⁵³Fe in the d3/2–f7/2 shell model with a Gaussian force, spin 1/2

⁵³Fe is modelled as ten protons and eleven neutrons outside an inert ³²S core, in the finite basis of the orbits 0d3/2 and 0f7/2 at ε = 0 and 2.9 MeV. They interact only through the force v exp(−r₁₂²/b²), for oscillator orbitals of length b, with v = −36, −24, −6 and 15 MeV in triplet-even, singlet-even, triplet-odd and singlet-odd states. Bound E, the lowest of the 6 levels with spin I = 1/2 and either parity.

After allowing for any numerical error, bounds are rounded outwards (lower ones down, upper ones up). Gaps come from the printed numbers.

Diagonal elements of the interaction V, in MeV:
d3/2–d3/2, J = 0…3: −1.58, −1.26, −0.58, −2.28
d3/2–f7/2, J = 2…5: −2.84, −1.54, −0.78, −2.14 (T = 0) and −0.42, −0.48, −0.21, −1.27 (T = 1)
f7/2–f7/2, J = 0…7: −1.77, −0.82, −0.86, −0.80, −0.46, −0.90, −0.36, −2.33
Between J = 0 pairs in d3/2, f7/2, V ≈ [−1.58, −1.04; −1.04, −1.77].

Average over all determinants of protons (d3/2)⁴ (f7/2)⁶, neutrons (d3/2)⁴ (f7/2)⁷. Pair counts times means of the unrounded V, isospin 0 then 1, are 10·(−1.9698) + 18·(−0.7460) for d3/2–d3/2, 26·(−1.7365) + 78·(−0.6661) for d3/2–f7/2 and 23.625·(−1.4668) + 54.375·(−0.5306) for f7/2–f7/2. With Σε = 37.7, this centroid, taken without regard to spin, is −156.04.

H is the sum over 210 pairs of V + (ε₁ + ε₂)/20, whose lowest eigenvalues, with their (J, T), are at least −2.694 (2⁻, 0), −2.575 (0⁺, 1), −2.460 (3⁺, 0), −2.444 (1⁺, 0) and −2.039 (7⁺, 0). So E ≥ 210·(−2.694) ≥ −565.74. By Sasaki's bound one pair state holds at most (21 − 1)/2 = 10 pairs, so filling the multiplets gives E ≥ 50·(−2.694) + 30·(−2.575) + 70·(−2.460) + 30·(−2.444) + 30·(−2.039) ≥ −518.64.

Minimizing ⟨H⟩ over two-body density matrices that obey necessary conditions gives a lower bound. Coupled to good angular momentum, the matrix has 24 entries, with ⟨I²⟩ = 3/4 and ⟨T²⟩ ≥ 3/4. D, Q and G require ⟨O†O⟩ ≥ 0 for O = aa, a†a† and a†a, and T1 and T2 require ⟨O†O + OO†⟩ ≥ 0 for a†a†a† and a†a†a, in blocks labelled by the rank, parity and isospin of O. Where a row's optimum clearly violates a block not yet imposed, one is named.
conditions | blocks, largest size | E ≥ | gap | violated eigenvalue | time
D | 16, 2 | −471.62 | 11137% | G(1⁺, 0): −25 | 10 ms
DQ | 32, 2 | −159.52 | 148% | G(7⁺, 0): −0.079 | 20 ms
DG | 40, 2 | −161.50 | 217% | Q(5⁺, 0): −0.16 | 30 ms
DQG | 56, 2 | −158.84 | 124% | T2(3/2⁻, 1/2): −0.0094 | 30 ms
+T1 | 89, 7 | −158.84 | 124% | T2(3/2⁻, 1/2): −0.0094 | 70 ms
+T2 | 128, 20 | −158.73 | 120% | – | 0.3 s
From above, diagonalization in the better parity sector (44 states, 80 ms) gives −155.33. So −158.73 ≤ E ≤ −155.33 MeV, with the lower bound from the +T2 row, whose own certificate isn't printed. Gaps to that upper bound are shares of 2.84 MeV, the depth of V's lowest eigenvalue.

In the trial state, the DQG certificate's squares make up its gap of 3.51 MeV (G 60%, Q 40%). Of its 24 G blocks, these matter most. Listed, from unrounded values, are the lowest eigenvalue at the DQ optimum, the MeV lost if the block is dropped, its squares' value in the trial state, and the main transitions in its leading square.
block | eigenvalue | loss | value | transitions
(5⁺, 0) | −0.08 | 0.072 | 0.30 | 100% f7/2→f7/2
(3⁺, 0) | −0.06 | 0.062 | 1.43 | 95% f7/2→f7/2, 5% d3/2→d3/2
(7⁺, 0) | −0.08 | 0.031 | 0.25 | 100% f7/2→f7/2
(5⁻, 0) | −0.01 | 0.030 | 0.10 | 97% f7/2→d3/2

The orbits' occupations (uncertified), and the number of pairs in the fullest J = 0 isotriplet:
optimum | d3/2 | f7/2 | pairs
DQ | 7.95 | 13.05 | 4.09
DQG | 7.96 | 13.04 | 3.52
+T1 | 7.96 | 13.04 | 3.52
+T2 | 7.97 | 13.03 | 3.46
diagonalization | 7.99 | 13.01 | 2.99

With ⟨H⟩ ≤ −155.33 added, the last rung proves that the lowest state has, on average, 7.17 to 8.00 nucleons in d3/2 and 12.99 to 13.83 in f7/2.